How a Zeeman field on C4 polarizes the rest of isoxazole

Isoxazole, C₃H₃NO, is the planar ring O–N–CH–CH–CH, numbered 1 to 5 in that order. The ring atoms lie on a circle in the yz plane, with z pointing from its centre to O1 and numbers increasing from +z towards +y, and outside bonds are radial. It has O1–N2 = 1.38, N2–C3 = 1.31, C3–C4 = 1.43, C4–C5 = 1.37, C5–O1 = 1.33 and C–H = 1.09 Å. Ĥ is the Coulomb Hamiltonian of 6 π electrons (30 more are frozen) in 5 orbitals: π₁² π₂² π₃² of Hartree–Fock (RHF) in cc-pVDZ, and the 2 virtual π combinations closest to the STO-3G space. Its rounded integrals define a finite-basis problem, not the continuum one. Energies are in Eh, with totals counted from E(RHF) = −244.600 Eh. The Fock levels are π₁ −0.661 (57% on O1), π₂ −0.429 (40% on C3), π₃ −0.363 (37% on C4), π₄ 0.211 (32% on C5) and π₅ 0.331 (38% on C4). Percentages are uncertified weights of orbitals on atoms and, below, of vectors in excitations i → a of the RHF determinant (only the largest are listed).

ψ is the lowest of 50 ¹A′ states (in Cs), with energy E₀. Let O_b be the π spin S_z on atom b, in Löwdin-orthogonalized projections of the valence STO-3G functions. Adding −εO_a to Ĥ, where a is C4, changes ⟨O_b⟩ by εR_b to first order. Bound R_b, first when b is C5. Bounds are rounded outwards. Widths are taken from the printed bounds; other table entries, intermediate steps and diagnostics use unrounded values.

As an exception, the self-response's ratio to the uncoupled one comes from the printed numbers. Its range is rounded outwards.

R_b = 2⟨f|K⁻¹|g⟩, where K = Ĥ − E₀, and f and g are O_aψ and O_bψ, both triplets. An untimed diagonalization, then verified, supplies ψ and the gap in K ⪰ Δ for each symmetry in which f has a part:
symmetry | states | lowest state | Δ | f consists of | ‖f‖ | ‖g‖ | ⟨f, g⟩
³A′ | 45 | 71% π₃ → π₄ | 0.197 | 53% π₃ → π₅ and 21% π₂ → π₅ | 0.3952 | 0.3995 | −0.117

For any x and y, with residuals r = f − Kx and s = g − Ky, J = ⟨f, y⟩ + ⟨x, s⟩ is off by ⟨r|K⁻¹|s⟩. As ‖2K⁻¹ − 1/Δ‖ ≤ 1/Δ, R_b lies in 2J + (⟨r, s⟩ ± ‖r‖‖s‖)/Δ (Barnsley–Robinson). With x = y = 0 this is (−0.1170 ± 0.3952×0.3995)/0.197 ≈ [−1.40, 0.21]. Taking x = f/ω, with f's mean excitation energy ω = 0.293, and y likewise, gives −0.9119 + (−0.01595 ± 0.1405×0.1872)/0.197 ≈ [−1.13, −0.85]. Later rows make J stationary in larger spaces: the span of O_cψ over all atoms c, or excitations of the determinant. Widths are relative to the uncertified R_b = −0.999.
x and y | dimension | ms | 2J | centre shift | ± | R_b | relative width | R_a
x = y = 0 | 0 | 0.5 | 0 | −0.594 | 0.801 | [−1.40, 0.21] | 161% | [0.00, 1.59]
x ∝ f, y ∝ g | 1 | 0.5 | −0.912 | −0.081 | 0.133 | [−1.13, −0.85] | 28% | [1.06, 1.27]
span of all O_cψ | 4 | 0.8 | −0.944 | −0.088 | 0.099 | [−1.14, −0.93] | 21% | [1.11, 1.27]
singles | 6 | 0.6 | −0.825 | −0.39 | 0.468 | [−1.69, −0.74] | 95% | [0.95, 1.87]
up to doubles | 24 | 0.6 | −0.848 | −0.376 | 0.403 | [−1.63, −0.82] | 81% | [0.99, 1.82]
up to triples | 42 | 0.6 | −0.99859 | −0.00214 | 0.00223 | [−1.0030, −0.9985] | 0.45% | [1.1601, 1.1631]

The 4 vectors made from the correlated ψ give an interval 3.9 times narrower than the 24 excitations of the determinant.

For all atoms, beside the uncertified sum over uncoupled RHF orbitals:
b | bonds from C4 | ⟨f, g⟩ | uncoupled | x ∝ f, y ∝ g | span of all O_cψ | up to triples | first of all the trial spaces to fix the sign
C4 | 0 | 0.1562 | 0.346 | [1.06, 1.27] | [1.11, 1.27] | [1.1601, 1.1631] | x ∝ f, y ∝ g
C3 | 1 | −0.0414 | −0.067 | [−0.41, −0.17] | [−0.40, −0.22] | [−0.2896, −0.2875] | x ∝ f, y ∝ g
C5 | 1 | −0.1170 | −0.241 | [−1.13, −0.85] | [−1.14, −0.93] | [−1.0030, −0.9985] | x ∝ f, y ∝ g
O1 | 2 | −0.0083 | −0.033 | [−0.131, −0.038] | [−0.124, −0.054] | [−0.0909, −0.0885] | x ∝ f, y ∝ g
N2 | 2 | 0.0106 | −0.005 | [0.08, 0.34] | [0.14, 0.35] | [0.2156, 0.2190] | x ∝ f, y ∝ g

Alternation of the sign with the number of bonds provably fails at O1. The uncoupled estimate has the wrong sign at N2. By the best bounds on R_a, the self-response is 3.35 to 3.37 times the uncoupled one.